Pairing of 16 active spin-½ atoms in shells of a 2:1 oblate trap: quasi-spin bounds

The model keeps five levels at ε = 0, 1, 2, 3, 4 (in model units), with room for Ω = 1, 2, 4, 6, 9 time-reversed pairs. All 16 spin-½ atoms are paired (seniority 0). With p_j pairs in level j, and S₊ = Σ S_j₊ creating a pair in any state,
H = 2 p₂ + 4 p₃ + 6 p₄ + 8 p₅ − G S₊S₋, G = 0.2.
Bound the lowest energy E in this sector.

Bounds are rounded outwards (lower ones down, upper ones up), and the terms that go into them to the safe side. Gaps come from the printed numbers, unless stated otherwise.

The levels are quasi-spins 1/2, 1, 2, 3, 9/2, with S_j₊S_j₋ = p_j(Ω_j − p_j + 1). The Fermi sea p = (1, 2, 4, 1, 0) gives E ≤ 26 − 0.2·(1·1 + 2·1 + 4·1 + 1·6) = 23.4. The total quasi-spin is ≤ 11, so its Casimir gives S₊S₋ ≤ 8·15 = 120 and E ≥ 26 − 0.2·120 = 2. The state φ that attains 120 fills each level to 4/11, and has energy (4/11)·128 − 24 ≤ 22.55.

Pair vibrations (RPA). Close the lowest three levels, with seven pairs and energy 20. Let b = S_j₋/√Ω_j above and S_j₊/√Ω_j below. Then b†b is at most the number of excitations and [b, b†] ≤ 1, so Bogoliubov's sum of squares for true bosons, if stable, still bounds H from below. Give the bosons the coupling 0.072, and bound the other 0.128 of G by the Casimir. The modes solve
1/z + 2/(z − 2) + 4/(z − 4) + 6/(6 − z) + 9/(8 − z) = 1/0.072.
At z = 5.007 the left side is at most 0.1998 + 0.6652 + 3.9722 + 6.0423 + 3.0071 < 1/0.072, so this chemical potential is stable, and the roots below that are ≤ 0.073, 2.161 and 4.734. Their shifts from the closed levels give the zero-point energy, and the extra pair counts at the chemical potential, so E ≥ 20 + 5.007 − (0.073 − 0) − (2.161 − 2) − (4.734 − 4) − 0.128·120 ≥ 8.67.

Cauchy–Schwarz. Here the hole ordering S₊S₋ = S₋S₊ − 6 does better. With weights w = 0.034, 0.105, 0.201, 0.284, 0.376 of sum 1, S₋S₊ ≤ Σ S_j₋S_j₊/w_j, so H ≥ Σ f_j(p_j) + 1.2 with convex f_j:
f₁ = −(0.2/0.034)(p + 1)(1 − p), increments 5.88
f₂ = 2 p − (0.2/0.105)(p + 1)(2 − p), increments 2.00, 5.81
f₃ = 4 p − (0.2/0.201)(p + 1)(4 − p), increments 2.01, 4.00, 5.99, 7.98
f₄ = 6 p − (0.2/0.284)(p + 1)(6 − p), increments 3.18, 4.59, 6.00, 7.41, 8.82, 10.23
f₅ = 8 p − (0.2/0.376)(p + 1)(9 − p), increments 4.28, 5.34, 6.40, 7.47, …, 12.79
The 8 smallest increments end at 5.81 (next: 5.88) and give p = (0, 2, 2, 2, 2), so E ≥ −5.883 + 4 + 2.029 + 3.549 + 4.829 + 1.2 ≥ 9.72.

Two-level pieces. Write H as a sum of four pieces, each with one step of the spectrum and a share of G, so that E is at least the sum of their minima. With q pairs above level k, a piece is tridiagonal in q, for two quasi-spins that Perron–Frobenius makes maximal.
k | piece | quasi-spins | q | lowest ≥
1 | 2 q − 0.002 S₊S₋ | 1/2, 21/2 | 7 to 8 | 13.787
2 | 2 q − 0.038 S₊S₋ | 3/2, 19/2 | 5 to 8 | 6.820
3 | 2 q − 0.088 S₊S₋ | 7/2, 15/2 | 1 to 8 | −2.230
4 | 2 q − 0.072 S₊S₋ | 13/2, 9/2 | 0 to 8 | −4.920
Piece 1 has diagonal (13.788, 15.776) and off-diagonal −0.002·(√112). Shifted by −13.787, its pivots are 0.00100, 1.5 > 0.
Piece 2 has diagonal (7.036, 8.656, 10.428, 12.352) and off-diagonal −0.038·(√252, √364, √288). Shifted by −6.820, its pivots are 0.216, 0.151, 0.135, 2.4 > 0.
Piece 3 has diagonal (0.064, 0.48, 1.248, 2.368, 3.84, 5.664, 7.84, 10.368) and off-diagonal −0.088·(14, √468, √720, √880, 30, √756, √448). Shifted by 2.230, its pivots are 2.29, 2.05, 1.71, 1.33, 0.965, 0.670, 1.33, 10 > 0.
Summing all four, E ≥ 13.45.

Barta. No off-diagonal element of H is positive, so E is at least the least local energy Hψ/ψ of any ψ > 0. With the amplitude Π x_j^p_j on each placement of the 8 pairs, Hψ/ψ = Σ 2ε_j p_j − G[8 + (Σ p_j/x_j)(Σ (Ω_j − p_j) x_j)]. For x = 1, 0.88, 0.61, 0.34, 0.25, the five lowest of the 160 fillings p and the highest are
(1, 2, 4, 1, 0): 26 − 0.2·(8 + 12.772·3.95) ≥ 14.31
(1, 2, 0, 5, 0): 34 − 0.2·(8 + 17.979·5.03) ≥ 14.31
(1, 0, 0, 6, 1): 44 − 0.2·(8 + 22.648·6.2) ≥ 14.31
(1, 1, 0, 6, 0): 38 − 0.2·(8 + 19.784·5.57) ≥ 14.36
(0, 0, 0, 0, 8): 64 − 0.2·(8 + 32·7.49) ≥ 14.46
(0, 0, 4, 0, 4): 48 − 0.2·(8 + 22.558·6.05) ≥ 19.10
So E ≥ 14.31.

The projected BCS state (S₁₊ + 0.69 S₂₊ + 0.43 S₃₊ + 0.25 S₄₊ + 0.16 S₅₊)⁸|0⟩/8! has a squared norm of about 0.00561, the t⁸ coefficient of (1 + t) (1 + 0.4761 t)² (1 + 0.1849 t)⁴ (1 + 0.0625 t)⁶ (1 + 0.0256 t)⁹. It has ⟨p⟩ ≈ 0.892, 1.59, 2.34, 1.84, 1.34 and, from unrounded values, Σ 2ε_j⟨p_j⟩ ≤ 34.2949 and ⟨S₊S₋⟩ ≥ 91.3318, so E ≤ 34.2949 − 0.2·91.3318 ≤ 16.029. Barta's least and greatest local energies Hψ/ψ for a converged ψ > 0 (160 components, 20 ms) give 16.014 ≤ E ≤ 16.015, with ⟨p⟩ ≈ 0.892, 1.59, 2.34, 1.84, 1.33. That upper bound is a gain of 7.385 on the sea, of which this projected state misses 0.19%.

The column G = 0.2 gives the gap from each lower bound above to 16.015, as a share of that gain. The other two use their own gains, and retuned, unrounded bounds.
method | G = 0.05 | G = 0.2 | G = 0.8 | time
Casimir | 2260% | 190% | 28% | <1 ms
bosons | 23% | 99% | 18% | 0.1 s
Cauchy–Schwarz | 464% | 85% | 40% | 90 ms
two-level pieces | 300% | 35% | 1.7% | 70 ms
Barta | 237% | 23% | 0.95% | 40 ms